Sums of squares for a spin-½ chain of period two with XZX, YYZ, YY and XZ terms

Each cell n ∈ ℤ has two spins ½, with Pauli matrices (Xₙ, Yₙ, Zₙ) and (X′ₙ, Y′ₙ, Z′ₙ), and

H = Σₙ [−XₙZ′ₙXₙ₊₁ − YₙY′ₙZₙ₊₁ + 1.5 Y′ₙYₙ₊₁ − XₙZ′ₙ].

Bound the ground-state energy per cell, e, by writing H as a constant plus squares.

Bounds are rounded outwards (lower ones down, upper ones up), but values after ≈ are rounded to the nearest. Gaps come from the printed numbers.

Term by term, e ≥ −4.5. Anticommuting terms do better, with a term shared among its translates where that helps: (1.5Y′₁Y₂ − X₁Z′₁)² = 3.25 and (−X₁Z′₁X₂ − 0.5Y₁Y′₁Z₂ − 0.5Y₂Y′₂Z₃)² = 1.5, so e ≥ −√3.25 − √1.5 ≥ −3.028.

A square A†A has a nonnegative mean, and a Pauli string's lies in [−1, 1]. Write ≃ for equality once summed over translates.
A = 11 − X₂ + 6Y′₁Y₂ − 4X₂Z′₂ − 4Y₁Y′₁Z₂ − 4X₂Z′₂X₃ has A†A = 206 − 22X₂ + 8Z′₂ + 32X₃ + 132Y′₁Y₂ − 88X₂Z′₂ + 8Z′₂X₃ − 88Y₁Y′₁Z₂ − 88X₂Z′₂X₃ ≃ 206 + 10X₁ + 8Z′₁ − 88X₁Z′₁ + 132Y′₁Y₂ + 8Z′₁X₂ − 88X₁Z′₁X₂ − 88Y₁Y′₁Z₂.
The summand of H is then ≃ (1/88) A†A − 103/44 − (5/44) X₁ − (1/11) Z′₁ − (1/11) Z′₁X₂, so e ≥ −103/44 − 5/44 − 1/11 − 1/11 = −29/11 ≈ −2.6364.

A better choice:
B = 11 − 9X₂ + 6Y′₁Y₂ − 4Y₁Y′₁Z₂ has B†B = 254 − 198X₂ + 132Y′₁Y₂ − 88Y₁Y′₁Z₂ ≃ 254 − 198X₁ + 132Y′₁Y₂ − 88Y₁Y′₁Z₂.
C = 11 + 6Y′₁Y₂ − 5X₂Z′₂ − 4Y₁Y′₁Z₂ − 5X₂Z′₂X₃ has C†C = 223 + 50X₃ + 132Y′₁Y₂ − 110X₂Z′₂ − 88Y₁Y′₁Z₂ − 110X₂Z′₂X₃ ≃ 223 + 50X₁ − 110X₁Z′₁ + 132Y′₁Y₂ − 110X₁Z′₁X₂ − 88Y₁Y′₁Z₂.
The summand of H is then ≃ (1/440) B†B + (1/110) C†C − 573/220 − (1/220) X₁, so e ≥ −573/220 − 1/220 = −287/110 ≈ −2.6091.

Matrix-product states of bond dimension χ give e ≤ −2.491 (χ = 2) and −2.497 (χ = 4 to 32). From its unrounded means, the best has ⟨B†B⟩ = 8.5 and ⟨C†C⟩ = 10.1. With their weights these contribute 0.019 + 0.092 = 0.111, which up to rounding is its excess over −287/110. The best product state found has −2.000, which puts the correlation energy at about 0.497. Gaps to −2.497 below are fractions of that.

A semidefinite program finds the best squares built from all strings, of limited length, in a window of sites (ordered 1, 1′, 2, …), with leftover terms of H bounded by their size:

most factors | most sites spanned | window | strings | e ≥ | gap | time
1 | 1 | 4 | 13 | −4.5 | 403% | 0.02 s
1 | 1 | 12 | 37 | −4.5 | 403% | 0.03 s
2 | 2 | 4 | 40 | −3.007 | 103% | 0.04 s
2 | 2 | 10 | 112 | −2.627 | 26% | 0.7 s
2 | 3 | 6 | 100 | −2.558 | 12% | 0.4 s
3 | 3 | 4 | 112 | −2.881 | 77% | 0.2 s
3 | 3 | 6 | 208 | −2.511 | 2.8% | 5 s
2 | 3 | 10 | 184 | −2.546 | 9.9% | 7 s

So −2.511 ≤ e ≤ −2.497. The lower bound comes from the row (3, 3, 6), by a separate certificate that is not printed. The row (2, 3, 6) falls from −2.558 to −2.637 when the squares may not use Xₙ anywhere, −2.636 without Y′ₙZₙ₊₁, −2.629 without Yₙ, −2.615 without Z′ₙ, −2.590 without Z′ₙXₙ₊₁, −2.578 without Y′ₙZ′ₙ₊₁, −2.576 without Y′ₙXₙ₊₁ and −2.576 without YₙZ′ₙ. Other strings, which it uses no more than these, were not tested.

uncertified mean | best row's optimum | trial state
XₙZ′ₙXₙ₊₁ | 0.765 | 0.781
YₙY′ₙZₙ₊₁ | 0.271 | 0.241
Y′ₙYₙ₊₁ | −0.507 | −0.495
XₙZ′ₙ | 0.714 | 0.732
Xₙ | 0.764 | 0.803